Sums of squares for the gap of a qutrit chain with a matrix-product ground state

On an infinite chain with the states |0⟩, |1⟩, |2⟩, Ω has amplitudes ⋯A(s₁)A(s₂)⋯, where
A(0) = [[1,−1], [1,0]]
A(1) = [[1,0], [−1,−1]]
A(2) = [[0,1], [0,−1]]
In H = Σhᵢ, each h projects 2 adjacent sites on the kernel of their density matrix in Ω. Bound the bulk gap Δ.

All bounds are rounded outwards (lower ones down, upper ones up). The percentage width comes from the printed bounds, as does the percentage after “at least”, which is rounded down.

The entries of A(s₁)A(s₂) give the 2-site states that occur in Ω:
(1,1): 2|01⟩ + |10⟩ + |11⟩ + |20⟩ − |21⟩
(1,2): −|00⟩ + |01⟩ + 2|02⟩ − |10⟩ + |12⟩ − |21⟩ − |22⟩
(2,1): |00⟩ + |01⟩ − 2|10⟩ − |20⟩ + |21⟩
(2,2): −|00⟩ + |02⟩ + |10⟩ + |11⟩ + |21⟩ + |22⟩
They span 4 of 9 dimensions. Products of length 2 span all 2×2 matrices and 3 sites have exactly 4 zero-energy states. So on any longer stretch those differ only by their end indices, and Ω is the infinite chain's only one. The range of h is the orthogonal complement, spanned by these vectors:
|20⟩ + |21⟩ − |22⟩
|00⟩ + |02⟩ − |11⟩ + |20⟩ + |22⟩
|00⟩ + |02⟩ + |10⟩ − |12⟩ − |20⟩ − |22⟩
|00⟩ + |10⟩ + 2|12⟩ − |20⟩
|01⟩ + |10⟩ − 2|11⟩ + |12⟩ + |21⟩

The transfer map E(X) = ΣA(s)XA(s)ᵀ is [[2,−1,−1,2], [0,−1,−1,−1], [0,−1,−1,−1], [2,1,1,2]] on X₁₁,X₁₂,X₂₁,X₂₂. From x(x − 4)(x² + 2x + 2) = 0 its top eigenvalue is λ = 4, with left eigenvector L = diag(1, 1) and right R = [[7,−1], [−1,6]]. The next in modulus is 1.414e^(±0.75πi), so the correlation length is 0.962.

One site has density matrix [[11,1,−3], [1,9,2], [−3,2,6]]/26. A single mode Σₓe^(ikx)(Oₓ − ⟨O⟩)Ω is orthogonal to Ω, so Δ is at most its energy f/S, where f and S are the Fourier sums over all x of ⟨O₀†HOₓ⟩ and of the connected Cₓ = ⟨O₀†Oₓ⟩:
O | ⟨O⟩ | C₀, C₁, C₂ | f | k | S | Δ ≤
|0⟩⟨0| | 11/26 | 165/676, −211/2704, 85/5408 | 0.1754 − 0.005915 cos k | π | 109/260 | 0.433
|0⟩⟨1| | 1/26 | 233/676, −41/1352, −1/676 | 0.3576 − (21/5603) cos k | 2π/3 | 745/1924 | 0.929
|0⟩⟨2| | −3/26 | 147/676, −49/2704, −33/5408 | 848/3017 − (189/5603) cos k | 2π/3 | 489/1924 | 1.18
|1⟩⟨0| | 1/26 | 285/676, −41/1352, −1/676 | 0.495 − 0.0168 cos k | 2π/3 | 893/1924 | 1.09
|1⟩⟨1| | 9/26 | 153/676, −155/2704, 145/5408 | 0.1965 + 0.005482 cos k | π | 21/52 | 0.473
|1⟩⟨2| | 1/13 | 38/169, −81/2704, −19/5408 | 0.2120 − (112/5603) cos k | 2π/3 | 0.2627 | 0.846
|2⟩⟨0| | −3/26 | 277/676, −49/2704, −33/5408 | 0.600 − 0.0361 cos k | 2π/3 | 859/1924 | 1.39
|2⟩⟨1| | 1/13 | 115/338, −81/2704, −19/5408 | 0.455 − 0.0284 cos k | 2π/3 | 0.378 | 1.25
|2⟩⟨2| | 3/13 | 30/169, 3/676, −33/1352 | 0.1626 + 0.03715 cos k | 2π/3 | 108/481 | 0.642
Optimizing a plane wave of one tensor B that replaces the A's on 1, 2, 3, 4, 5 sites (8, 24, 72, 216, 648 parameters, 1 s) gives Δ ≤ 0.130, 0.1183, 0.1175, 0.1175, 0.1175 at k = 15π/16, π, π, π, π.

Lower bounds. Let εₘ be the least nonzero level of m consecutive terms with open ends. Terms more than 1 apart commute, so their products are ≥ 0, and ‖h‖ ≤ 1. Squaring the block and adding its translates, as Knabe did, then gives Δ ≥ (mεₘ − 1)/(m − 1), which no length below makes positive. More flexibly, a semidefinite program makes Σᵢⱼhᵢhⱼ/(m − |i − j|) − γΣhᵢ/m + Y⊗1 − 1⊗Y ≥ 0 on the block, where Y acts on the excited states of m − 1 terms, within each class of strings that they connect. Over all translates Y cancels and only distant products are missing, so H² ≥ γH and Δ ≥ γ.
m | largest matrix | εₘ ≥ | unknowns in Y | γ | seconds
2 | 27 | 0.1560 | 15 | fails (≈ −0.25) | <0.01
3 | 81 | 0.1336 | 276 | 0.0950 | 0.09
4 | 243 | 0.1262 | 3003 | 0.1146 | 8

What mattered at m = 3. Each version of that inequality is limited by a worst block state (uncertified), whose products at distance 0, 1, … add up to about the best γ, in units of its energy. With Y = 0 it has 39, 51, 10% of its energy on successive terms, whereas Y forces equal shares.
version | products by distance | γ
Y = 0 | 1.000, −1.276, 0.033 | none
no products beyond distance 1 | 1.000, −1.135 | none
full | 1.0000, −0.9773, 0.0724 | 0.0950

So 0.1146 ≤ Δ ≤ 0.1175, a width of 2.5% of the upper bound. The level ε₄ exceeds Δ by at least 7.4%. A ring of 9 sites has gap 0.118 (uncertified), but these bounds are for the infinite chain.